Quantum free energy of two quartic oscillators with a biquadratic coupling at T = 1/2

With ħ and Boltzmann's constant 1, H = (p_x² + p_y²)/2 + V on the whole plane, and V = (1/2)x² + (9/2)y² + x⁴ + y⁴ + x²y². Bound F = −T ln Z, where Z = tr e^(−H/T).

Bounds are rounded outwards (lower ones down, upper ones up), and the gaps between them come from the printed numbers, unless stated otherwise.

Take a Gaussian state centred at 0 with covariances [1/4, 0; 0, 3/20] in position and [10/9, 0; 0, 5/3] in momentum. By Wick, ⟨x⁴⟩ = 3/16, ⟨x²y²⟩ = 3/80, ⟨y⁴⟩ = 27/400, ⟨x²⟩ = 1/4 and ⟨y²⟩ = 3/20, so ⟨H⟩ = 25/18 + 3/16 + 3/80 + 27/400 + 1/8 + 27/40 = 8933/3600. The covariances' product has eigenvalues (n + ½)² = 1/4, 5/18, and those Bose occupations give the entropy S = Σ[(n + 1)ln(n + 1) − n ln n] ≈ 0.1251. Any state has ⟨H⟩ − TS ≥ F (Gibbs–Bogoliubov), so F ≤ 2.4189.

Oscillator states |n,m⟩ of frequencies 2 and 7/2 have ⟨H⟩ = (3/8)n² + (1/7)nm + (6/49)m² + (95/56)n + (633/196)m + 1903/784, whose lowest values are 2.427, 4.499, 5.779, 7.320, 7.994, 9.376. By Peierls's inequality their Boltzmann factors sum to at most Z, so all those with n, m ≤ 17 together give F ≤ 2.4188.

From below, V = (13/10)x² + (49/10)y² − 1/5 + P with P = (x² − 2/5)² + (y² − 1/5)² + (xy)² ≥ 0. Dropping P lowers every level, and leaves a harmonic well with floor −1/5 and ω² = 13/5, 49/5. The floor plus Σ T ln(2 sinh(ω/2T)), about −0.2000 + 0.7859 + 1.5643, gives F ≥ 2.1502.

Golden–Thompson, tr e^(A+B) ≤ tr e^A e^B, puts F above its classical value: Z ≤ (T/2π) ∫e^(−V/T). The first factor is 0.079577, and interval arithmetic puts the integral at most 0.70553, so F ≥ 1.4399.

Jensen's inequality for paths about their centroid (Feynman–Hibbs) smears V with variance 1/(12T) = 1/6 into x⁴ + x²y² + y⁴ + (5/3)x² + (17/3)y² + 37/36. The same formula then bounds Z from below, with an integral of at least 0.058639, so F ≤ 2.6837.

Another split, picked for its gap in a larger basis, is V = (7/2)x² + (13/2)y² − 13/4 + P with P = (x² − 3/2)² + (y² − 1)² + (xy)². Now keep P, and let Π project on the harmonic well's states of few quanta. The levels of ΠHΠ bound F from above. Replacing P by the smaller PΠ(ΠPΠ)⁻¹ΠP (Bazley–Fox) bounds it from below, and changes only finitely many harmonic levels, so the rest sum exactly. Gaps are relative to the estimated mean energy above V's minimum, Δ ≈ 2.46.
quanta | states | F ≥ | F ≤ | gap/Δ | time
1 | 3 | 2.374 | 2.463 | 3.6% | <0.01 s
2 | 6 | 2.4049 | 2.4108 | 0.24% | <0.01 s
4 | 15 | 2.40631 | 2.40696 | 0.026% | <0.01 s
6 | 28 | 2.406450 | 2.406510 | 0.0024% | 0.01 s
8 | 45 | 2.4064623 | 2.4064675 | 0.00021% | 0.01 s
12 | 91 | 2.4064634 | 2.4064636 | 8.1×10⁻⁶% | 0.04 s
With 15 states the first levels lie in [2.4163, 2.4166], [4.40, 4.43], [5.762, 5.772], [6.87, 6.93], [7.85, 7.89], [9.33, 9.36]. With the first split, 45 states would leave an unrounded gap of 0.0058% of Δ.

These are the bounds on F over a range of temperatures, with each simple method's parameters chosen anew.
T | harmonic: F ≥ | classical: F ≥ | 91 states | Gaussian: F ≤ | Peierls: F ≤ | Hibbs: F ≤
1 | 1.904 | 1.633 | [2.242, 2.243] | 2.267 | 2.268 | 2.295
1/2 | 2.150 | 1.439 | [2.406, 2.407] | 2.419 | 2.419 | 2.684
1/4 | 2.178 | 1.037 | [2.416, 2.417] | 2.426 | 2.426 | 3.689
1/8 | 2.179 | 0.680 | [2.416, 2.417] | 2.426 | 2.426 | 7.293